An off-centre donor in a flat parabolic dot

The confinement has ω_x = 0.5 and ω_y = 0.5. In effective atomic units and without spin, H = ½p² + 0.125(x − 1)² + 0.125y² − 1/r. Enclose E, the lowest level with even parity under y → −y, in the 2D continuum.

Bounds, including intermediate ones, are rounded outwards (lower ones down, upper ones up), and each ε up to which W ≥ 0 is proved is rounded down. Gaps and percentages come from the printed numbers.

Expanded, H = H₀ − 1/r with H₀ = ½p² + 0.125r² − 0.25x + 0.125. Its normal modes have Ω = 0.5 along x; Ω = 0.5 along y. So its spectrum in the sector starts at E₀ = 0.5.

Dropping the harmonic terms leaves the Coulomb level n = 1/2, so E ≥ −2. Giving 0.49p² to the attraction puts its level n = 1/2 at −2/0.98. Then H₀ − 0.49p² starts at 0.5·√0.02 ≥ 0.070. Together, E ≥ −1.971. From above, the trial function e^(−λr) with n, abs(m) = 1/2, 0 has ⟨H⟩ = 0.5λ² − 2λ + 0.125 + 0.1875/λ², and λ = 2 gives E ≤ −1.828.

To prove E ≥ ε, show that H − ε has no negative eigenvalue. For a share t of the kinetic energy, write H − ε = [t(p² + λ²)/2 − 1/r] + W. The bracket is diagonal in the Sturmians, which are Coulomb functions with the common exponent λ and ⟨1/r⟩ = 1. Its entries are tλn − 1, with n = radial nodes + |m| + ½, so only the first few are negative. If W ≥ 0, then W ≥ WP(PWP)⁻¹PW for any projector P (Aronszajn), and with P on a few Sturmians that leaves a finite matrix. For one function φ, with w = ⟨s, Wφ⟩ on each Sturmian s, the determinant changes sign, so that one negative eigenvalue is lifted, if ⟨φ, Wφ⟩ + Σw²/(tλn − 1) < 0. Sturmians left out of a table have w = 0.

Take t = 0.84, λ = 2.2 and ε = −1.836. Then H₀ − 0.42p² starts at 0.5·√0.16 ≥ 0.20000. That is at least ε + tλ²/2 = 0.1968, so W ≥ 0. For the single Sturmian φ with n, abs(m) = 1/2, 0,
  Wφ = [0.176/r − 0.459 + 0.125r² − 0.25x]φ.
The table has each operator's element between s and φ at λ = 1. By scaling, w is their sum with the weights −0.459/2.2 ≈ −0.208636, 0.125/2.2³ ≈ 0.0117393 and −0.25/2.2² ≈ −0.0516529, plus 0.176 for s = φ.
s (n, abs(m)) | overlap | r² | x | w | tλn − 1 | w²/(tλn − 1)
1/2, 0 | 1/2 | 3/4 | 0 | 0.080486 | −0.076 | −0.085237
3/2, 0 | −1/2 | −9/4 | 0 | 0.077905 | 1.772 | 0.0034251
3/2, 1 | 0 | 0 | 3/4 | −0.038740 | 1.772 | 8.4695e-4
5/2, 0 | 0 | 9/4 | 0 | 0.026413 | 3.62 | 1.93e-4
5/2, 1 | 0 | 0 | −√3/4 | 0.022366 | 3.62 | 1.38e-4
7/2, 0 | 0 | −3/4 | 0 | −0.0088045 | 5.468 | 1.42e-5
The last column and ⟨φ, Wφ⟩ = 0.080486 add up to −1.3e-4 < 0. That lifts the bracket's only negative entry, so E ≥ −1.836.

Now P takes all Sturmians with n ≤ N. The upper bound is Rayleigh–Ritz's in the same shells, with its own λ, and both are checked in interval arithmetic.
N | functions | λ | t | lower | upper | gap/binding | seconds, given λ
1/2 | 1 | 2.1 | 0.9 | −1.83497 | −1.8281 | 0.0029 | 0.01
3/2 | 3 | 1.8 | 0.99997 | −1.834438 | −1.83417 | 1.1e-4 | 0.01
5/2 | 6 | 2.1 | 0.902 | −1.8344108 | −1.834341 | 3.0e-5 | 0.02
9/2 | 15 | 2.1 | 0.9 | −1.83440274 | −1.83440208 | 2.8e-7 | 0.01
The binding energy obeys 2.33440208 ≤ E₀ − E ≤ 2.33440274, and relative gaps use its lower end. The earlier lower bounds fall short of the best upper one by 7.1% (free atom), 5.9% (shared kinetic energy) and 0.068% (one-function projection). For a host like GaAs (mass 0.067, permittivity 12.5) the energy unit is 11.7 meV, so this level lies about 27.3 meV below E₀.

Perturbation theory from −2 adds 11/64 at first order, and −0.002426 (|m| = 0) and −0.005127 (|m| = 1) at second order. Its total, −1.83568, is below the best lower bound by 0.055% of the binding energy.

At N = 5/2 and λ = 2.1, a small t leaves more Sturmians with tλn < 1, and a large t makes W ≥ 0 fail sooner:
t | 1/(tλ) | W ≥ 0 is proved up to ε = | lower
0.09 | 5.29 | 0.278 | none found
0.2 | 2.38 | 0.006 | −1.83521
0.5 | 0.952 | −0.749 | −1.834498
0.902 | 0.528 | −1.833 | −1.8344108
0.95 | 0.501 | −1.983 | −1.983

The best Ritz function's moments (uncertified), with the first trial's in brackets, are ⟨1/r⟩ ≈ 4.07 (4.00), ⟨x²⟩ ≈ 0.177 (0.188), ⟨y²⟩ ≈ 0.174 (0.188) and ⟨x⟩ ≈ 0.0342 (0). The weights of abs(m) = 0, 1 and 2 are 0.99822, 0.00177 and 4.6e-6.

Other levels, bounded the same way:
sector | level | lower | upper | level − E ≥ | ≤
odd in y | 1 | 0.3571 | 0.3572 | 2.1915 | 2.1917

The sector's lowest level of H + gx is concave in g, and its slope is the mean ⟨x⟩. So the chords between lower bounds at ±g and E ≤ −1.83440208 enclose that mean.
g | lower at g | lower at −g | mean ≥ | ≤
0.07 | −1.83235053 | −1.83714920 | 0.0293 | 0.0393
0.007 | −1.83416662 | −1.83464579 | 0.0336 | 0.0349
0.0008 | −1.83437540 | −1.83443017 | 0.0333 | 0.0352